Casimir bounds for spins 3/2 on a polyhedron of 4 triangles, 3 quadrilaterals and 6 pentagons

All 16 sites have spin s = 3/2. H = Σ J Sᵢ·Sⱼ over 27 bonds:
J = 3 on 1–10, 2–15, 3–4, 4–5, 6–14, 7–8, 8–13, 10–11, 12–16, 14–15, 14–16, 15–16
J = 2 on 1–2, 1–16, 2–3, 3–9, 4–9, 5–6, 5–15, 6–7, 7–9, 8–9, 9–10, 9–11, 11–12, 12–13, 13–14
Bound E₀, the lowest of its 4.3×10⁹ energies, by splitting H into solvable pieces.

Bounds, including those in the coupled state's steps, are rounded outwards (lower ones down, upper ones up). Gaps, the slack and its shares come from the printed numbers.

If H is a sum of pieces, E₀ is at least the sum of their lowest eigenvalues. S(A) sums the spins on the sites A, so S(A)² = Σ s(s+1) + 2Σ Sᵢ·Sⱼ. Two such spins of sizes a and b, coupled to c (written a ⊗ b → c), have S(A)·S(B) = [c(c+1) − a(a+1) − b(b+1)]/2. Images are under the 3 symmetries generated by (1 5 13)(2 6 12)(3 7 11)(4 8 10)(14 16 15).

Minimizing each bond, E₀ ≥ −15×2×(3/2)×(3/2 + 1) − 12×3×(3/2)×(3/2 + 1) = −247.5. That would need S₉·S(3,4,7,8,10,11) = −6×3.75 = −22.5, below its minimum −15.

A star is a site with some of its neighbours. A linear program shares the couplings among stars:
  1.5 S₁₄·S(6,13,15,16) ≥ −1.5×(3/2)×(6 + 1) = −15.75; likewise S₁₅·S(2,5,14,16) and S₁₆·S(1,12,14,15)
  0.5 S₁·S(2,10,16) ≥ −0.5×(3/2)×(9/2 + 1) = −4.125; likewise S₅·S(4,6,15) and S₁₃·S(8,12,14)
  1.5 S₂·S(1,3,15) ≥ −1.5×(3/2)×(9/2 + 1) = −12.375; likewise S₆·S(5,7,14) and S₁₂·S(11,13,16)
  0.5 S₃·S(2,4,9) ≥ −0.5×(3/2)×(9/2 + 1) = −4.125; likewise S₇·S(6,8,9) and S₁₁·S(9,10,12)
  2 S₄·S(3,5,9) ≥ −2×(3/2)×(9/2 + 1) = −16.5; likewise S₈·S(7,9,13) and S₁₀·S(1,9,11)
  1.5 S₉·S(3,7,11) ≥ −1.5×(3/2)×(9/2 + 1) = −12.375
  0.5 S₄·S(3,5) ≥ −0.5×(3/2)×(3 + 1) = −3; likewise S₈·S(7,13) and S₁₀·S(1,11)
Pairs in several pieces get their full J: 1.5 + 0.5 = 2 on 1–2, 1–16, 2–3, 3–9; 2 + 2×0.5 = 3 on 1–10, 3–4; 2×1.5 = 3 on 2–15, 14–15 (and pairs equivalent by symmetry). So E₀ ≥ −3×15.75 − 3×4.125 − 3×12.375 − 3×4.125 − 3×16.5 − 12.375 − 3×3 = −180. No weights do better: ⟨Sᵢ·Sⱼ⟩ = −3.25 on 1–2, 3–4; −2.75 on 1–10, 2–15, 3–9, 14–15; −2.25 on 1–16, 2–3, 4–9 (and images) obeys all such inequalities at this energy. But it makes S(3,4,9)² = 11.25 + 2×(−3.25 − 2.75 − 2.25) = −5.25, below its minimum 0.75.

Adding triangles:
  2 S₂·S(1,3,15) ≥ −2×(3/2)×(9/2 + 1) = −16.5; likewise S₆·S(5,7,14) and S₁₂·S(11,13,16)
  2 S₁·S(10,16) ≥ −2×(3/2)×(3 + 1) = −12; likewise S₅·S(4,15) and S₁₃·S(8,14)
  S(3,4,9)² ≥ (1/2)×(3/2) = 0.75; likewise S(7,8,9)² and S(9,10,11)²
  S₄·S(3,5) ≥ −(3/2)×(3 + 1) = −6; likewise S₈·S(7,13) and S₁₀·S(1,11)
  1.5 S(14,15,16)² ≥ 1.5×(1/2)×(3/2) = 1.125
  S₂·S₁₅ ≥ −(3/2)×(3/2 + 1) = −3.75; likewise S₆·S₁₄ and S₁₂·S₁₆
Pairs in several pieces get their full J: 2 + 1 = 3 on 1–10, 2–15, 3–4 (and pairs equivalent by symmetry). Subtract the squares' s(s+1) terms, 13.5×3.75 = 50.625. So E₀ ≥ −3×16.5 − 3×12 + 3×0.75 − 3×6 + 1.125 − 3×3.75 − 50.625 = −162. Bicliques such as S(1,15)·S(2,16) gain nothing.

Any state's mean energy bounds E₀ from above. A collinear state with 2, 3, 5, 7, 8, 10, 12, 14 down frustrates 1–16, 2–3, 4–9, 7–8, 9–11, 15–16 and gives −10×6.75 − 11×4.5 + 4×4.5 + 2×6.75 = −85.5. In a coupled state Sᵢ acts as gᵢS(A) (projection theorem), with g = 1 at first. Joining A to B adds the energy K times the product S(A)·S(B), where K = Σ J gᵢgⱼ over the bonds between them:
  Align S(1,11) to 3: g = 1/2.
  Align S(3,5) to 3: g = 1/2.
  S₇ with S₈, 3/2 ⊗ 3/2 → 2: product (6 − 3.75 − 3.75)/2 = −0.75, K = 3, energy −2.25; g scales by 1/2 and 1/2.
  S(3,5) with S₄, 3 ⊗ 3/2 → 3/2: product (3.75 − 12 − 3.75)/2 = −6, K = 2×3×(1/2) = 3, energy −18; g scales by (12 − 6)/3.75 = 8/5 and −3/5.
  S(3,4,5) with S(7,8), 3/2 ⊗ 2 → 7/2: product (15.75 − 3.75 − 6)/2 = 3, K = 0, energy 0; g scales by (3.75 + 3)/15.75 = 3/7 and 4/7.
  S(3,4,5,7,8) with S₉, 7/2 ⊗ 3/2 → 2: product (6 − 15.75 − 3.75)/2 = −6.75, K = 2×(12/35) + 2×(−9/35) + 2×2×(2/7) = 46/35, energy −621/70; g scales by (15.75 − 6.75)/6 = 3/2 and −1/2.
  S(3,4,5,7,8,9) with S₁₄, 2 ⊗ 3/2 → 7/2: product (15.75 − 6 − 3.75)/2 = 3, K = 0, energy 0; g scales by (6 + 3)/15.75 = 4/7 and 3/7.
  S(3,4,5,7,8,9,14) with S₆, 7/2 ⊗ 3/2 → 2: product (6 − 15.75 − 3.75)/2 = −6.75, K = 2×(72/245) + 2×(12/49) + 3×(3/7) = 579/245, energy < −15.9520; g scales by (15.75 − 6.75)/6 = 3/2 and −1/2.
  S(3…9,14) with S₁₂, 2 ⊗ 3/2 → 7/2: product (15.75 − 6 − 3.75)/2 = 3, K = 0, energy 0; g scales by (6 + 3)/15.75 = 4/7 and 3/7.
  S(1,11) with S₁₀, 3 ⊗ 3/2 → 3/2: product (3.75 − 12 − 3.75)/2 = −6, K = 2×3×(1/2) = 3, energy −18; g scales by (12 − 6)/3.75 = 8/5 and −3/5.
  S(1,10,11) with S₁₅, 3/2 ⊗ 3/2 → 3: product (12 − 3.75 − 3.75)/2 = 2.25, K = 0, energy 0; g scales by 1/2 and 1/2.
  S(1,10,11,15) with S₂, 3 ⊗ 3/2 → 3/2: product (3.75 − 12 − 3.75)/2 = −6, K = 2×(2/5) + 3×(1/2) = 2.3, energy −13.8; g scales by (12 − 6)/3.75 = 8/5 and −3/5.
  S(1,2,10,11,15) with S₁₆, 3/2 ⊗ 3/2 → 2: product (6 − 3.75 − 3.75)/2 = −0.75, K = 2×(16/25) + 3×(4/5) = 3.68, energy −2.76; g scales by 1/2 and 1/2.
  S(3…9,12,14) with S₁₃, 7/2 ⊗ 3/2 → 2: product (6 − 15.75 − 3.75)/2 = −6.75, K = 3×(72/343) + 2×(3/7) + 2×(18/49) = 762/343, energy < −14.9956; g scales by (15.75 − 6.75)/6 = 3/2 and −1/2.
  S(1,2,10,11,15,16) with S(3…9,12,13,14), 2 ⊗ 2 → 0: product (0 − 6 − 6)/2 = −6, K > 2.88026, energy < −17.2815.
So E₀ ≤ −2.25 − 2×18 − 621/70 − 15.9520 − 13.8 − 2.76 − 14.9956 − 17.2815 < −111.91, with S = 0.

method | certified E₀ | relative gap to −125.03
27 bonds | ≥ −247.50 | 98.0%
+ 138 stars | ≥ −180.00 | 44%
+ 4 triangles | ≥ −162.00 | 30%
+ 3 bicliques | ≥ −162.00 | 30%
+ mixtures of S(A)², S(B)², S(A)·S(B) on pairs, ≤ 6 connected sites, stars or bicliques (1 s) | ≥ −145.75 | 17%
SDP, ⟨O†O⟩ ≥ 0 for O linear in the spins (40 moments, <0.1 s) | ≥ −165.64 | 32%
SDP, O quadratic (2460 moments, 14 s) | ≥ −130.52 | 4.4%
collinear | ≤ −85.50 | 32%
coupled | ≤ −111.91 | 10%
matrix-product state (80 multiplets kept, S = 0, 7 s) | ≤ −125.03 | 0

Uncertified ⟨Sᵢ·Sⱼ⟩, averaged over images, in the matrix-product state (coupled state in brackets): −2.38 (−2.43) on 1–2, −2.83 (−2.47) on 1–10, −1.81 (−1.29) on 1–16, −1.64 (−0.74) on 2–3, −2.55 (−2.61) on 2–15, −2.26 (−2.25) on 3–4, −1.95 (−1.18) on 3–9, 0.43 (−0.24) on 4–9, −1.36 (−1.19) on 14–15. The last split's slack, −125.03 + 162 = 36.97, divides among its pieces by how far their means in that state (from unrounded correlations) exceed their minima:
piece | mean | minimum | share with images
2 S₂·S(1,3,15) | −13.13 | −16.5 | 27%
S(3,4,9)² | 3.7 | 0.75 | 24%
2 S₁·S(10,16) | −9.3 | −12 | 22%
S₂·S₁₅ | −2.55 | −3.75 | 10%
1.5 S(14,15,16)² | 4.6 | 1.125 | 9%
S₄·S(3,5) | −5.09 | −6 | 7%
Rounding makes the shares total 99%.